Weighted clusters for the spin-1 bilinear-biquadratic model on a six-coordinated tetragonal net, J = (1, 0.2, 0.5), b = −1

Spins 1 sit on an infinite six-coordinated tetragonal net. Its 3D cell has four sites (A1 to A4), and A4(1,0,0) is A4 shifted by (1,0,0) cells. Each cell's twelve bonds form three symmetry classes:
class 1, J₁ = 1: A1–A4(1,0,0), A1–A4(1,0,1), A2–A3(0,1,0), A2–A3(0,1,1) (making chains)
class 2, J₂ = 0.2: A1–A2, A1–A3(0,0,1), A2–A4, A3–A4 (making chains)
class 3, J₃ = 0.5: A1–A2(0,0,1), A1–A3, A2–A4(0,0,1), A3–A4(0,0,−1) (making chains)
H = Σ J [Sᵢ·Sⱼ + b (Sᵢ·Sⱼ)²] counts each bond once, with b = −1 and ħ = 1. Bound the ground-state energy per site, e.

Bounds are rounded outwards (lower ones down, upper ones up). Unless stated otherwise, gaps and percentages come from the printed numbers.

Let c₁, c₂, c₃ be the means of ⟨S·S⟩ over each class and q₁, q₂, q₃ those of ⟨(S·S)²⟩ over each class. Then e = c₁ + 0.2 c₂ + 0.5 c₃ − q₁ − 0.2 q₂ − 0.5 q₃. One bond has S·S = −2, −1, 1 at total spin 0, 1, 2, with levels −6, −2, 0 in class 1; −1.2, −0.4, 0 in class 2; −3, −1, 0 in class 3. Term by term, e ≥ −6 − 1.2 − 3 = −10.2000.

Any state bounds e from above. These repeat a unit along the given cell vectors, perhaps with commuting or disjoint gates on top, so that interval arithmetic can evaluate them on the infinite lattice.
optimized unit | repeated by | e ≤
eight unentangled spins | (1,1,0) (1,−1,0) (0,0,1) | −5.1 + 10⁻⁶
four 6-site clusters | (1,1,0) (1,−1,−1) (0,0,3) | −5.5011
two 8-site clusters joined by four 3-site gates | (1,1,1) (1,−1,1) (0,0,2) | −5.6130

For Anderson's cluster bound, spread one cell's total couplings, 4 for c₁, 0.8 for c₂, 2 for c₃, −4 for q₁, −0.8 for q₂ and −2 for q₃, over the matching terms in a cluster, to make an operator W. Averaged over its symmetry copies, ⟨W⟩ = 4e in the ground state, so e ≥ λ/4 for its lowest eigenvalue λ. The weights can be tuned, and other terms added with weights that cancel over equivalent places, since neither changes that average. These are five of 37 clusters tried with tuned weights, each the best trade-off of bound and simplicity in its size range, except IV, picked as a weaker contrast:
I, a square with one of its 15 neighbours: A1, A2, A1(0,0,−1), A4(1,0,0), A4(1,0,−1)
II, a square with two of its 15 neighbours: A1, A2, A1(0,0,−1), A4(1,0,0), A3, A4(1,0,1)
III, a class-1 bond with six of its ten neighbours: A1, A4(1,0,0), A1(0,0,−1), A4(1,0,1), A2, A2(1,0,0), A3, A3(1,0,1)
IV, a class-3 bond with six of its ten neighbours: A1, A2(0,0,1), A2, A1(0,0,1), A3(0,1,1), A4(1,0,1), A3, A4(0,0,2)
V, a class-1 bond with eight of its ten neighbours: A1, A4(1,0,0), A1(0,0,−1), A4(1,0,1), A2, A2(1,0,0), A3, A3(1,0,1), A3(1,0,0), A3(0,0,1)

The table has certified lower bounds on e, with the number of free weights in brackets. The gap is from a row's best bound to the best trial state's energy, relative to 3.3463, that state's depth below the infinite-temperature energy −34/15.
cluster | sites | bonds by class | equal weights | tuned weights | added pair terms | added four-site terms | gap | seconds
I | 5 | 3+1+1 | −6.8513 | −6.6112 (4) | −6.6075 (6) | none free | 30% | 0.1
II | 6 | 3+2+2 | −6.4516 | −6.2632 (8) | −6.2223 (12) | −6.2220 (18) | 18% | 0.5
III | 8 | 3+4+4 | −6.4165 | −6.2143 (6) | −6.2141 (8) | −6.2141 (14) | 18% | 1
IV | 8 | 4+2+3 | −6.7487 | −6.4888 (4) | none free | none free | 26% | 0.6
V | 10 | 3+6+4 | −6.3572 | −6.1542 (8) | −6.1275 (22) | not run | 15% | 34
On V, tuned weights close 27% of the gap from −6.3572 and added pair terms 3.6%. The 6 sites of II beat the 8 of IV by 0.2668.

Number the sites of V from 1 to 10. Each row's terms share its weight evenly.
for | terms | equal weight | mean in a ground state of that W | tuned weight
c₁ | 1–2 | 4/3 | −1.062 | 2.4
c₁ | 1–4, 2–3 | 8/3 | −1.448 | 1.6
c₂ | 1–5, 2–6 | 4/15 | −0.826 | 1
c₂ | 1–10, 2–9 | 4/15 | −0.681 | 0.8
c₂ | 3–7, 4–8 | 4/15 | −0.897 | −1
c₃ | 1–7, 2–8 | 1 | −1.063 | 2.4
c₃ | 3–5, 4–6 | 1 | −1.300 | −0.4
q₁ | 1–2 | −4/3 | 2.316 | −1.7
q₁ | 1–4, 2–3 | −8/3 | 2.882 | −2.3
q₂ | 1–5, 2–6 | −4/15 | 1.926 | −0.3
q₂ | 1–10, 2–9 | −4/15 | 1.779 | −0.5
q₂ | 3–7, 4–8 | −4/15 | 2.000 | 0
q₃ | 1–7, 2–8 | −1 | 2.242 | −1.6
q₃ | 3–5, 4–6 | −1 | 2.612 | −0.4
Equal weights let q₁ be 2.316 on 1–2 but 2.882 on the equivalent 1–4. Tuning gives these two terms the weights −1.7 and −1.2, and both means become 2.509 in a mixture of the tuned W's lowest states. For total Sᶻ = 0, 1, 2, 3, 4, W's lowest levels are −24.6185, −24.5598, −24.4502, −24.2983, −24.1076, and no other sector goes below the least of them. With these rounded weights, interval Cholesky factorization proves W ≥ −24.6185, so e ≥ −6.1547. The table's −6.1542 comes from a separate certificate, with the weights tuned to seven decimals.

That optimum still tells apart operators that the lattice makes equivalent. Added terms equalize the sets (a) and (b) in turn, each the best of up to four tried, using two of the 14 further free weights.
set | added terms | mean just before its turn | weight
(a) | S·S on 1–3, 2–4 | 0.858 | −0.9
(a) | S·S on 7–10, 8–9 | 0.946 | 0.9
(b) | S·S on 1–9, 2–10 | 0.835 | −0.7
(b) | S·S on 3–6, 4–5 | 0.890 | 0.7
The 14 earlier weights are now 2.5, 1.5, 0.8, 0.7, −0.7, 2.1, −0.1, −1.7, −2.3, −0.4, −0.4, 0, −1.8, −0.2. With this rounding, W ≥ −24.5499, so e ≥ −6.1375, a gain of 0.0172. With unrounded weights, the two steps bring 74% and 26% of the gain. The table's −6.1275 comes from a separate certificate, with all 22 free weights tuned to seven decimals.

The best lower bound is the table's entry for V with added pair terms, whose certificate isn't printed. So −6.1275 ≤ e ≤ −5.6130, which is 0.5130 to 1.0275 below the unentangled state's −5.1. Diagonalizing 12 sites with periods (1,0,0) (0,1,1) (0,1,−2) gives an uncertified −5.1701, which the upper bound rules out for the infinite lattice.
uncertified mean | optimum of cluster V | best trial state | difference × coefficient in e
c₁ | −1.2490 | −1.2518 | −0.0028
c₂ | −0.8815 | −0.8038 | 0.0155
c₃ | −1.2022 | −0.8529 | 0.1747
q₁ | 2.5007 | 2.4524 | 0.0483
q₂ | 1.9575 | 1.8425 | 0.0230
q₃ | 2.4177 | 1.9063 | 0.2557
The last column adds up to 0.5144, which differs from cluster V's gap of 0.5145 owing to rounding.

Retuning cluster III, without added terms, at other values of b gives these bounds, beside some of its uncertified means:
b | e ≥ | q₁ | q₂ | q₃
−1.75 | −9.3584 | 2.54 | 2.09 | 2.52
−1.5 | −8.3053 | 2.53 | 2.09 | 2.51
−1.25 | −7.2569 | 2.52 | 2.09 | 2.49
−0.75 | −5.1792 | 2.48 | 2.09 | 2.45
−0.5 | −4.1539 | 2.45 | 2.09 | 2.42
0 | −2.1492 | 2.34 | 2.08 | 2.34
Used as a trial state at another b, the original ground state has energy e + (q₁ + 0.2 q₂ + 0.5 q₃)(b + 1), which can't be below that row's bound. Since e ≤ −5.6130, b = 0 gives q₁ + 0.2 q₂ + 0.5 q₃ ≥ (−2.1492 + 5.6130)/1 ≥ 3.463 and b = −1.75 gives q₁ + 0.2 q₂ + 0.5 q₃ ≤ (−9.3584 + 5.6130)/(−0.75) ≤ 4.994.